# Turning a rounded numerical certificate into a proof: one N–H σ bond and one lone pair of pyrrolidine

Pyrrolidine (C₄H₉N, SMILES C1CCNC1, with its heavy atoms numbered from the left). Bond lengths in Å: N–H12 1.02. We keep 4 electrons in 3 localized RHF/6-31G orbitals, and freeze the other 36. Filled in the mean field: 1 = σ(N–H12), 2 = sp(N). Empty: 3 = σ*(N–H12).

H = Σ h_pq E_pq + ½ Σ (pq|rs) (E_pq E_rs − δ_qr E_ps), where E_pq = a†_p↑ a_q↑ + a†_p↓ a_q↓. It is defined by these rounded integrals, in millihartree, with h_pq = h_qp and (pq|rs) = (qp|rs) = (rs|pq). Any others are zero.
h11 = −2552, h22 = −2184, h33 = −1542, h12 = −149, h13 = −300, h23 = −54
(11|11) = 754, (11|22) = 523, (11|33) = 679, (22|22) = 721, (22|33) = 503, (33|33) = 667
(12|12) = 37, (13|13) = 174, (23|23) = 30
(11|12) = 16, (11|13) = 46, (11|23) = 31, (22|12) = 38, (22|13) = 140, (22|23) = 6, (33|12) = 9, (33|13) = 16, (33|23) = 24
(12|13) = 14, (12|23) = 26, (13|23) = −7

Proved bounds are rounded outwards, and the gaps between them come from the printed numbers. Means, estimates and other approximate numbers below are rounded one at a time, so a list of them can miss its exact total in the last digit, and one that shows as zero may just be small.

Let E be the lowest energy of 4 electrons with total spin 0. A numerical solver can find a sum of squares that nearly equals H − L, but its output is inexact, so it proves nothing as it stands. The aim is to repair it while giving up as little of L as possible. We keep very few digits here, so that the cost of each step shows.

## A trial state

H is small enough to diagonalize numerically, so we use the ground state and its energy to choose a short trial state, allowing up to nine configurations and 30 determinants in all. For an upper bound, mix these configurations, where |220⟩ means a†_1↑ a†_1↓ a†_2↑ a†_2↓ acting on the vacuum, and so on:
φ1 = |220⟩
φ2 = |022⟩
φ3 = |202⟩
The determinant |220⟩ has the energy −2·2552 − 2·2184 + 754 + 721 + 4·523 − 2·37 = −5979. By the Slater–Condon rules, the lower triangle of ⟨φi|H + 5979|φj⟩ is
φ1: 0
φ2: 174, 1867
φ3: 30, 37, 1580
Take ψ = 100 φ1 − 9 φ2 − 2 φ3. Then ⟨ψ|H + 5979|ψ⟩ = −166321 and ⟨ψ|ψ⟩ = 10085, so E ≤ −5979 − 166321/10085 ≤ −5995.4.

## The solver's answer

Let e_pqrs = E_pq E_rs − δ_qr E_ps, n_p = E_pp and T_pq = E_pq + E_qp, with numbers in place of subscripts, as in e1123, let N count the electrons, and let S² be the square of their total spin. P_pp = a_p↓ a_p↑ and P_pq = a_q↓ a_p↑ + a_p↓ a_q↑ remove singlet pairs. R_pq = (√2 a_q↑ a_p↑, a_q↓ a_p↑ + a_q↑ a_p↓, √2 a_q↓ a_p↓) removes a triplet pair. S_pq = ½ a_p† σ a_q, with σ the Pauli matrices, is a spin vector. Products of vectors are summed over their components. We give the solver a small penalty, refined over three runs, that favours using fewer operators. The solver says that H − L ≈ Σ G_XY X†Y + Z, with L = −5995.9, where
Z = (N − 4)(−1200 + 494 n1 + 124 n2 + 459 n3 + 8 T12 + 93 T13 + 26 T23) + 167 S²
vanishes on the states in question. G should be positive semidefinite, which would make the first part a sum of squares. It has these blocks, shown by their lower triangles.

Block 1:
P11†: 16
P22†: 106, 720
P33†: 3, 23, 1
P12†: 5, 35, 1, 2
P13†: 4, 27, 1, 1, 1
P23†: −3, −18, −1, −1, −1, 0

Block 2:
R12†: 0
R13†: −1, 67
R23†: 0, 24, 8

Block 3:
n1: 3
E12: −2, 6
E13: −33, 6, 535
E21: 10, −33, 31, 199
n2: −3, 2, 34, −9, 3
E23: 2, −2, 23, 14, −2, 204
E31: −3, 1, 50, 3, 3, 0, 5
E32: 0, 0, −5, 0, 0, 4, −1, 0
n3: 2, 1, −39, −14, −2, 0, −4, 0, 4

Block 4:
S11: 2
S12: 0, 0
S13: 23, −3, 516
S21: 5, 2, 20, 16
S22: −2, 0, −25, −3, 1
S23: −2, −1, 19, −8, 0, 6
S31: −2, 0, −48, −2, 2, −2, 4
S32: 0, 0, 5, 0, 0, 0, 0, 0
S33: 2, 0, 52, 2, −3, 2, −5, 1, 5

## What is wrong with it

First, the identity isn't exact. To find the error ε = H − L − Z − Σ G X†Y, put everything in normal order, using
P_pr†P_qs = e_pqrs + e_psrq, halved for each P with two equal indices
R_pr†R_qs = e_pqrs − e_psrq
E_qp†E_rs = e_pqrs + δ_qr E_ps
S_qp†S_rs = ¾ δ_qr E_ps − ¼ e_pqrs − ½ e_psrq
The adjoints of P and R give the same two-electron terms, along with one-electron terms and constants from their commutators. An operator and its adjoint have the same mean in a real state, so we count them together. For example, here are a few coefficients in H, less those in Z and in each block that has them:
e1231: 28 − 2 − 2 − 18 − 4.5 = 1.5
e1322: 280 − 186 + 2 − 74 − 19.5 = 2.5
e1331: 174 + 167 − 1 + 67 − 540 + 132 = −1
e1332: −14 + 2 + 48 − 44 + 11.5 = 3.5
e3333: 333.5 − 333.75 − 0.5 − 4 + 3.75 = −1
Altogether,
ε = 2.9 + 1.25 E11 + 0.5 E12 − 3 E13 − E22 + E23 − 1.5 E33 − 1.25 e1111 − 2.5 e1112 + 1.5 e1113 − 0.5 e1122 − 1.5 e1133 − e1221 − 0.5 e1222 − e1223 + 1.5 e1231 + 0.5 e1232 + 2 e1233 − e1313 + 2.5 e1322 − 1.5 e1323 − e1331 + 3.5 e1332 + 0.5 e1333 − 0.5 e2222 + e2233 − e2323 − 0.5 e2332 + 2.5 e2333 − e3333

Second, an optimal G has eigenvalues at zero, and rounding pushes some of them below it. The blocks' lowest eigenvalues, rounded down and checked exactly, are −0.95, −0.7, −0.8 and −1.45.

## The crudest repair

The mean of each E is at most 2 in size, and that of each e at most 4. Adding up the sizes of the coefficients gives ε ≥ 2.9 − 2·8.25 − 4·30.25 = −134.6. A block whose lowest eigenvalue is −η is at least −η Σ X†X, and each X†X is at most its largest eigenvalue:
block 1: Σ X†X ≤ 1 + 1 + 1 + 2 + 2 + 2 = 9
block 2: Σ X†X ≤ 6 + 6 + 6 = 18
block 3: Σ X†X ≤ 4 + 2 + 2 + 2 + 4 + 2 + 2 + 2 + 4 = 24
block 4: Σ X†X ≤ 0.75 + 1.5 + 1.5 + 1.5 + 0.75 + 1.5 + 1.5 + 1.5 + 0.75 = 11.25
So E ≥ −5995.9 − 134.6 − 9·0.95 − 18·0.7 − 24·0.8 − 11.25·1.45 = −6187.1625.

## Using the number of pairs

That allows every term of ε to be as bad as the limits of 2 and 4 permit, all at once, although its mean in ψ is only about 0.1. A better way is to treat ε like a Hamiltonian. For a fixed number of particles it is a constant plus a sum over pairs, with its one-particle part shared among each particle's partners. So it is at least that constant, plus the number of singlet pairs times the lowest singlet eigenvalue of that two-particle matrix, and the same for triplets. Here the electrons form 3 singlet and 3 triplet pairs, and the 2 holes 1 and 0. With the eigenvalues rounded down,
by electrons, ε ≥ 2.9 − 3·5.64 − 3·1.49 = −18.49
by holes, ε ≥ −4.1 − 2.93 = −7.03

The same method applies to the sum of the terms −η Σ X†X, whose mean in ψ is about −14.9. By electrons, it is at least −21.15 − 3·0.4 + 3·1.85 = −16.8. By holes, it is at least −9.6 − 6.25 = −15.85. So E ≥ −5995.9 − 7.03 − 15.85 = −6018.78.

## Letting the pair blocks absorb the errors

An error only matters in the directions where G is nearly zero. Elsewhere G can absorb it for nothing. The blocks of P and R are themselves a two-particle matrix for electrons, and those of their adjoints are one for holes. So add ε, and the terms −η Σ X†X of all the other blocks, to one of these before taking its lowest eigenvalues.
With blocks 1 and 2, by holes, the sum is at least −13.7 − 6.11 = −19.81.
So E ≥ −5995.9 − 19.81 = −6015.71.

## Raising only the cheap diagonal entries

Adding η to every diagonal entry of a block costs η times the mean of Σ X†X. It may be cheaper to raise only the entries that its negative directions need, and among those to prefer an X†X with a small mean in ψ.
In block 3 the means are about 3.97, 0.02, 0.02, 0.00, 4.00, 0.00, 1.98, 1.98 and 0.03. Adding 0.1 for n1, 2.8 for E12, 0.4 for E31, 1.2 for E32 and 0.4 for n3 makes it positive.
In block 4 the means are about 0.00, 0.01, 0.01, 0.00, 0.00, 0.00, 1.49, 1.49 and 0.00. Adding 0.9 for S11, 0.9 for S12, 2.5 for S22, 0.4 for S23, 1.2 for S31, 0.9 for S32 and 2.5 for S33 makes it positive.
With these in place of the terms in η, the sum by holes is at least −6.1 − 8.3 = −14.4. So E ≥ −5995.9 − 14.4 = −6010.3.

## Writing out the squares instead

Another way to make a block positive is to write it as explicit squares. Complete the square on its largest diagonal entry, round the coefficients, and repeat until only rounding errors are left. Squares are positive however they are rounded, and what is left of the block joins ε.
block 3: 535|E13 − 0.06 n1 + 0.01 E12 + 0.06 E21 + 0.06 n2 + 0.04 E23 + 0.09 E31 − 0.01 E32 − 0.07 n3|² + 203|E23 + 0.02 n1 − 0.01 E12 + 0.06 E21 − 0.02 n2 − 0.01 E31 + 0.02 E32 + 0.01 n3|² + 196|E21 + 0.06 n1 − 0.17 E12 − 0.05 n2 − 0.06 n3|²
block 4: 516|S13 + 0.04 S11 − 0.01 S12 + 0.04 S21 − 0.05 S22 + 0.04 S23 − 0.09 S31 + 0.01 S32 + 0.1 S33|² + 15.2|S21 + 0.28 S11 + 0.15 S12 − 0.13 S22 − 0.58 S23 − 0.01 S31 − 0.01 S32|²
With no terms in η, the sum by holes is then at least −0.6272 − 6.83 = −7.4572. So E ≥ −5995.9 − 7.4572 = −6003.3572.

## What each repair costs

| repair | loss from L, in millihartree |
| --- | --- |
| adding up the sizes | 191 |
| counting pairs | 22.9 |
| absorbing the errors | 19.8 |
| raising only the cheap entries | 14.4 |
| writing out the squares | 7.46 |

## Result

So, rounding outwards, −6003.4 ≤ E ≤ −5995.4 is proved for this Hamiltonian. The window is 8.0 millihartree wide. Diagonalizing in floating point gives E ≈ −5995.9, which isn't part of the proof.

# The same method for one N–H σ bond and one lone pair of pyrrolidine with its N–H12 bond stretched to 1.60 Å

Pyrrolidine (C₄H₉N, SMILES C1CCNC1, with its heavy atoms numbered from the left), with its N–H12 bond stretched from 1.02 to 1.60 Å. We keep 4 electrons in 3 localized RHF/6-31G orbitals, and freeze the other 36. Filled in the mean field: 1 = σ(N–H12), 2 = sp(N). Empty: 3 = σ*(N–H12).

H = Σ h_pq E_pq + ½ Σ (pq|rs) (E_pq E_rs − δ_qr E_ps), where E_pq = a†_p↑ a_q↑ + a†_p↓ a_q↓. It is defined by these rounded integrals, in millihartree, with h_pq = h_qp and (pq|rs) = (qp|rs) = (rs|pq). Any others are zero.
h11 = −1861, h22 = −2141, h33 = −1585, h12 = −130, h13 = −322, h23 = −59
(11|11) = 528, (11|22) = 444, (11|33) = 532, (22|22) = 764, (22|33) = 483, (33|33) = 572
(12|12) = 31, (13|13) = 180, (23|23) = 37
(11|12) = 29, (11|13) = 18, (11|23) = 28, (22|12) = 14, (22|13) = 168, (22|23) = 6, (33|12) = 22, (33|13) = 28, (33|23) = 24
(12|13) = 4, (12|23) = 32

Let E be the lowest energy of 4 electrons with total spin 0.

## A trial state

H is small enough to diagonalize numerically, so we use the ground state and its energy to choose a short trial state, allowing up to nine configurations and 30 determinants in all. For an upper bound, mix these configurations, where |↑↓2⟩ means a†_1↑ a†_2↓ a†_3↑ a†_3↓ acting on the vacuum, and so on:
φ1 = |220⟩
φ2 = |022⟩
φ3 = |202⟩
φ4 = |↑↓2⟩ − |↓↑2⟩
The determinant |220⟩ has the energy −2·1861 − 2·2141 + 528 + 764 + 4·444 − 2·31 = −4998. By the Slater–Condon rules, the lower triangle of ⟨φi|H + 4998|φj⟩ is
φ1: 0
φ2: 180, 740
φ3: 37, 31, 974
φ4: 0, −144, −114, 1372
Take ψ = 100 φ1 − 23 φ2 − 3 φ3 − 3 φ4. Then ⟨ψ|H + 4998|ψ⟩ = −455272 and ⟨ψ|ψ⟩ = 10556, so E ≤ −4998 − 455272/10556 ≤ −5041.1.

## The solver's answer

The solver says that H − L ≈ Σ G_XY X†Y + Z, with L = −5041.3, where
Z = (N − 4)(−1081 + 231 n1 + 303 n2 + 274 n3 + 41 T12 + 43 T13 + 30 T23) − 12 S²
vanishes on the states in question. G should be positive semidefinite, which would make the first part a sum of squares. It has these blocks, shown by their lower triangles.

Block 1:
P11†: 54
P22†: 87, 140
P33†: 16, 26, 5
P12†: −13, −21, −4, 3
P13†: 8, 12, 2, −2, 1
P23†: −14, −23, −4, 3, −2, 4

Block 2:
R12†: 0
R13†: −1, 83
R23†: 0, 10, 1

Block 3:
n1: 2
E12: −1, 1
E13: −19, 6, 268
E21: 8, −8, −38, 60
n2: −2, 1, 18, −8, 2
E23: −3, 3, 26, −24, 2, 74
E31: −4, 1, 61, −7, 4, 4, 14
E32: 0, 0, −6, 0, 0, 2, −2, 0
n3: 1, 0, −12, 0, −1, 1, −3, 0, 1

Block 4:
S11: 6
S12: 0, 4
S13: 18, −16, 121
S21: 8, 26, −77, 188
S22: −3, 0, −11, −1, 1
S23: −14, −26, 58, −195, 4, 207
S31: −5, 3, −28, 15, 3, −10, 6
S32: 1, 0, 1, 4, 0, −5, 0, 0
S33: 0, −1, 4, −4, 0, 3, −1, 0, 0

## What is wrong with it

First, the identity isn't exact.
For example, here are a few coefficients in H, less those in Z and in each block that has them:
e1322: 336 − 86 − 6 − 44 − 199 = 1
e1331: 180 − 12 − 1 + 83 − 282 + 31.75 = −0.25
e1333: 56 − 86 − 4 + 30 + 4.5 = 0.5
e2222: 382 − 312 − 70 − 2 + 0.75 = −1.25
e2333: 48 − 60 + 8 − 2 + 4.5 = −1.5
Altogether,
ε = −1.7 + 3 E11 − 2.5 E12 − E13 + 1.25 E22 − 0.5 e1111 − 0.5 e1113 − 0.5 e1122 + 0.5 e1123 − 1.5 e1133 − e1212 − e1213 + 0.5 e1222 + 0.5 e1223 − 1.5 e1231 + e1232 + 1.5 e1233 + e1322 − 1.5 e1323 − 0.25 e1331 + 0.5 e1333 − 1.25 e2222 + 0.5 e2233 − 0.5 e2323 − 0.25 e2332 − 1.5 e2333 − 0.5 e3333

Second, an optimal G has eigenvalues at zero, and rounding pushes some of them below it. The blocks' lowest eigenvalues, rounded down and checked exactly, are −0.7, −0.26, −0.85 and −1.09.

## The crudest repair

Adding up the sizes of the coefficients gives ε ≥ −1.7 − 2·7.75 − 4·18.25 = −90.2. A block whose lowest eigenvalue is −η is at least −η Σ X†X, and each X†X is at most its largest eigenvalue:
block 1: Σ X†X ≤ 1 + 1 + 1 + 2 + 2 + 2 = 9
block 2: Σ X†X ≤ 6 + 6 + 6 = 18
block 3: Σ X†X ≤ 4 + 2 + 2 + 2 + 4 + 2 + 2 + 2 + 4 = 24
block 4: Σ X†X ≤ 0.75 + 1.5 + 1.5 + 1.5 + 0.75 + 1.5 + 1.5 + 1.5 + 0.75 = 11.25
So E ≥ −5041.3 − 90.2 − 9·0.7 − 18·0.26 − 24·0.85 − 11.25·1.09 = −5175.1425.

## Using the number of pairs

That allows every term of ε to be as bad as the limits of 2 and 4 permit, all at once, although its mean in ψ is only about 1.2. A better way is to treat ε like a Hamiltonian. Here the electrons form 3 singlet and 3 triplet pairs, and the 2 holes 1 and 0. With the eigenvalues rounded down,
by electrons, ε ≥ −1.7 − 3·2.6 − 3·0.88 = −12.14
by holes, ε ≥ −2.7 − 1.25 = −3.95

The same method applies to the sum of the terms −η Σ X†X, whose mean in ψ is about −14.2. By electrons, it is at least −10.98 − 3·2.36 + 3·0.83 = −15.57. By holes, it is at least −10.2 − 4.67 = −14.87. So E ≥ −5041.3 − 3.95 − 14.87 = −5060.12.

## Letting the pair blocks absorb the errors

The blocks of P and R are themselves a two-particle matrix for electrons, and those of their adjoints are one for holes. So add ε, and the terms −η Σ X†X of all the other blocks, to one of these before taking its lowest eigenvalues.
With blocks 1 and 2, by holes, the sum is at least −12.9 − 3.07 = −15.97.
So E ≥ −5041.3 − 15.97 = −5057.27.

## Raising only the cheap diagonal entries

In block 3 the means are about 3.79, 0.10, 0.10, 0.01, 3.99, 0.00, 1.89, 1.89 and 0.21. Adding 0.1 for n1, 0.7 for E12, 0.2 for n2, 0.8 for E31, 1.2 for E32 and 0.7 for n3 makes it positive.
In block 4 the means are about 0.00, 0.08, 0.08, 0.00, 0.00, 0.00, 1.42, 1.42 and 0.00. Adding 1.6 for S11, 0.8 for S12, 1.1 for S22, 2.1 for S23, 1 for S31, 0.7 for S32 and 1.4 for S33 makes it positive.
With these in place of the terms in η, the sum by holes is at least −6.7 − 3.91 = −10.61. So E ≥ −5041.3 − 10.61 = −5051.91.

## Writing out the squares instead

block 3: 268|E13 − 0.07 n1 + 0.02 E12 − 0.14 E21 + 0.07 n2 + 0.1 E23 + 0.23 E31 − 0.02 E32 − 0.04 n3|² + 71.3|E23 − 0.02 n1 + 0.03 E12 − 0.28 E21 − 0.03 E31 + 0.04 E32 + 0.03 n3|² + 49.2|E21 + 0.1 n1 − 0.14 E12 − 0.11 n2 + 0.02 E31 − 0.02 n3|²
block 4: 207|S23 − 0.07 S11 − 0.13 S12 + 0.28 S13 − 0.94 S21 + 0.02 S22 − 0.05 S31 − 0.02 S32 + 0.01 S33|² + 105|S13 + 0.21 S11 − 0.08 S12 − 0.21 S21 − 0.12 S22 − 0.24 S31 + 0.02 S32 + 0.03 S33|²
With no terms in η, the sum by holes is then at least −0.62084 − 7.5 = −8.12084. So E ≥ −5041.3 − 8.12084 = −5049.42084.

## What each repair costs

| repair | loss from L, in millihartree |
| --- | --- |
| adding up the sizes | 134 |
| counting pairs | 18.8 |
| absorbing the errors | 16.0 |
| raising only the cheap entries | 10.6 |
| writing out the squares | 8.12 |

## Result

So, rounding outwards, −5049.5 ≤ E ≤ −5041.1 is proved for this Hamiltonian. The window is 8.4 millihartree wide. Diagonalizing in floating point gives E ≈ −5041.3, which isn't part of the proof.

# The same method for one N–H σ bond and one lone pair of pyrrolidine with its N–H12 bond stretched to 2.25 Å

Pyrrolidine (C₄H₉N, SMILES C1CCNC1, with its heavy atoms numbered from the left), with its N–H12 bond stretched from 1.02 to 2.25 Å. We keep 4 electrons in 3 localized RHF/6-31G orbitals, and freeze the other 36. Filled in the mean field: 1 = σ(N–H12), 2 = sp(N). Empty: 3 = σ*(N–H12).

H = Σ h_pq E_pq + ½ Σ (pq|rs) (E_pq E_rs − δ_qr E_ps), where E_pq = a†_p↑ a_q↑ + a†_p↓ a_q↓. It is defined by these rounded integrals, in millihartree, with h_pq = h_qp and (pq|rs) = (qp|rs) = (rs|pq). Any others are zero.
h11 = −1479, h22 = −2090, h33 = −1512, h12 = −61, h13 = −322, h23 = −46
(11|11) = 422, (11|22) = 379, (11|33) = 437, (22|22) = 783, (22|33) = 485, (33|33) = 504
(12|12) = 29, (13|13) = 181, (23|23) = 49
(11|12) = 18, (11|13) = −13, (11|23) = 21, (22|12) = −3, (22|13) = 186, (22|23) = 2, (33|12) = 11, (33|13) = 55, (33|23) = 16
(12|13) = −2, (12|23) = 37, (13|23) = −2

Let E be the lowest energy of 4 electrons with total spin 0.

## A trial state

H is small enough to diagonalize numerically, so we use the ground state and its energy to choose a short trial state, allowing up to nine configurations and 30 determinants in all. For an upper bound, mix these configurations, where |↑2↓⟩ means a†_1↑ a†_2↑ a†_2↓ a†_3↓ acting on the vacuum, and so on:
φ1 = |220⟩
φ2 = |022⟩
φ3 = |↑2↓⟩ − |↓2↑⟩
φ4 = |↑↓2⟩ − |↓↑2⟩
φ5 = |202⟩
The determinant |220⟩ has the energy −2·1479 − 2·2090 + 422 + 783 + 4·379 − 2·29 = −4475. By the Slater–Condon rules, the lower triangle of ⟨φi|H + 4475|φj⟩ is
φ1: 0
φ2: 181, 400
φ3: 0, 136, 710
φ4: 4, −80, 6, 816
φ5: 49, 29, −74, −38, 805
Take ψ = 50 φ1 − 20 φ2 + 3 φ3 − 2 φ4 − 2 φ5. Then ⟨ψ|H + 4475|ψ⟩ = −219614 and ⟨ψ|ψ⟩ = 2930, so E ≤ −4475 − 219614/2930 ≤ −4549.9.

## The solver's answer

The solver says that H − L ≈ Σ G_XY X†Y + Z, with L = −4550.2, where
Z = (N − 4)(−952 + 111 n1 + 328 n2 + 232 n3 + 21 T12 + 70 T13 + 22 T23) − 9 S²
vanishes on the states in question. G should be positive semidefinite, which would make the first part a sum of squares. It has these blocks, shown by their lower triangles.

Block 1:
P11†: 182
P22†: 58, 112
P33†: 69, 32, 27
P12†: 0, −18, −2, 21
P13†: −61, 29, −18, −1, 50
P23†: 2, −22, −2, 17, −6, 14

Block 2:
R12†: 0
R13†: 1, 41
R23†: 0, 6, 1

Block 3:
n1: 2
E12: 0, 0
E13: −17, 1, 141
E21: 6, −4, −18, 41
n2: −1, 0, 8, −4, 1
E23: −3, 2, 14, −24, 1, 74
E31: −6, 0, 56, −5, 3, 2, 22
E32: 1, 0, −6, 0, 0, 3, −2, 0
n3: 0, 0, 2, −1, 0, 2, 1, 0, 0

Block 4:
S11: 1
S12: 1, 1
S13: −1, −2, 2
S21: 10, 15, −20, 165
S22: 0, 0, 0, 2, 0
S23: −11, −16, 21, −176, −2, 189
S31: 0, 0, 0, 4, 0, −4, 0
S32: 0, 1, −1, 7, 0, −8, 0, 0
S33: 0, −1, 1, −7, 0, 8, 0, 0, 0

## What is wrong with it

First, the identity isn't exact.
For example, here are a few coefficients in H, less those in Z and in each block that has them:
e1221: 29 − 9 − 21 − 41 + 41.5 = −0.5
e1233: 22 − 42 + 12 − 12 + 2 + 17 = −1
e1322: 372 − 140 − 34 − 22 − 175 = 1
e1331: 181 − 9 − 50 + 41 − 163 + 0.5 = 0.5
e2332: 49 − 9 − 14 + 1 − 74 + 47.25 = 0.25
Altogether,
ε = −0.8 − 0.75 E11 − 0.5 E12 − 2.5 E13 + E22 − 2 E23 + 1.5 E33 + e1111 − 1.5 e1112 + 0.5 e1113 − 0.5 e1122 − 1.5 e1123 − 0.5 e1133 + 1.5 e1212 − 2 e1213 − 0.5 e1221 − e1222 + 0.5 e1223 − 2 e1231 − 1.5 e1232 − e1233 + e1322 + 0.5 e1323 + 0.5 e1331 − 1.5 e1332 + 1.5 e1333 − 0.25 e2222 − e2223 − e2323 + 0.25 e2332 − 0.25 e3333

Second, an optimal G has eigenvalues at zero, and rounding pushes some of them below it. The blocks' lowest eigenvalues, rounded down and checked exactly, are −0.62, −0.12, −1.32 and −1.34.

## The crudest repair

Adding up the sizes of the coefficients gives ε ≥ −0.8 − 2·8.25 − 4·23.25 = −110.3. A block whose lowest eigenvalue is −η is at least −η Σ X†X, and each X†X is at most its largest eigenvalue:
block 1: Σ X†X ≤ 1 + 1 + 1 + 2 + 2 + 2 = 9
block 2: Σ X†X ≤ 6 + 6 + 6 = 18
block 3: Σ X†X ≤ 4 + 2 + 2 + 2 + 4 + 2 + 2 + 2 + 4 = 24
block 4: Σ X†X ≤ 0.75 + 1.5 + 1.5 + 1.5 + 0.75 + 1.5 + 1.5 + 1.5 + 0.75 = 11.25
So E ≥ −4550.2 − 110.3 − 9·0.62 − 18·0.12 − 24·1.32 − 11.25·1.34 = −4714.995.

## Using the number of pairs

That allows every term of ε to be as bad as the limits of 2 and 4 permit, all at once, although its mean in ψ is only about 0.5. A better way is to treat ε like a Hamiltonian. Here the electrons form 3 singlet and 3 triplet pairs, and the 2 holes 1 and 0. With the eigenvalues rounded down,
by electrons, ε ≥ −0.8 − 3·3.38 − 3·0.79 = −13.31
by holes, ε ≥ −0.8 − 3.94 = −4.74

The same method applies to the sum of the terms −η Σ X†X, whose mean in ψ is about −20.5. By electrons, it is at least −7.74 − 3·4.8 + 3·0.14 = −21.72. By holes, it is at least −15.84 − 5.26 = −21.1. So E ≥ −4550.2 − 4.74 − 21.1 = −4576.04.

## Letting the pair blocks absorb the errors

The blocks of P and R are themselves a two-particle matrix for electrons, and those of their adjoints are one for holes. So add ε, and the terms −η Σ X†X of all the other blocks, to one of these before taking its lowest eigenvalues.
With blocks 1 and 2, by holes, the sum is at least −16.64 − 5.72 = −22.36.
So E ≥ −4550.2 − 22.36 = −4572.56.

## Raising only the cheap diagonal entries

In block 3 the means are about 3.43, 0.28, 0.29, 0.01, 3.99, 0.01, 1.72, 1.71 and 0.57. Adding 0.9 for n1, 3 for E12, 7.6 for E13, 3.9 for E21, 0.2 for n2, 1 for E32 and 0.9 for n3 makes it positive.
In block 4 the means are about 0.01, 0.21, 0.21, 0.00, 0.00, 0.00, 1.28, 1.28 and 0.00. Adding 2.2 for S11, 1.4 for S12, 1.5 for S13, 1.5 for S21, 0.8 for S22, 0.6 for S31, 0.9 for S32 and 2.7 for S33 makes it positive.
With these in place of the terms in η, the sum by holes is at least −8.8 − 16.95 = −25.75. So E ≥ −4550.2 − 25.75 = −4575.95.

## Writing out the squares instead

block 3: 141|E13 − 0.12 n1 + 0.01 E12 − 0.13 E21 + 0.06 n2 + 0.1 E23 + 0.4 E31 − 0.04 E32 + 0.01 n3|² + 72.6|E23 − 0.02 n1 + 0.03 E12 − 0.31 E21 − 0.05 E31 + 0.05 E32 + 0.03 n3|² + 31.6|E21 + 0.11 n1 − 0.1 E12 − 0.09 n2 + 0.04 E31 + 0.01 E32|²
block 4: 189|S23 − 0.06 S11 − 0.08 S12 + 0.11 S13 − 0.93 S21 − 0.01 S22 − 0.02 S31 − 0.04 S32 + 0.04 S33|² + 1.53|S21 − 0.36 S11 + 0.61 S12 − 0.43 S13 + 0.16 S22 + 0.32 S31 − 0.02 S32 + 0.02 S33|²
With no terms in η, the sum by holes is then at least 1.7104 − 3.06 = −1.3496. So E ≥ −4550.2 − 1.3496 = −4551.5496.

## What each repair costs

| repair | loss from L, in millihartree |
| --- | --- |
| adding up the sizes | 165 |
| counting pairs | 25.8 |
| absorbing the errors | 22.4 |
| raising only the cheap entries | 25.8 |
| writing out the squares | 1.35 |

## Result

So, rounding outwards, −4551.6 ≤ E ≤ −4549.9 is proved for this Hamiltonian. The window is 1.7 millihartree wide. Diagonalizing in floating point gives E ≈ −4550.2, which isn't part of the proof.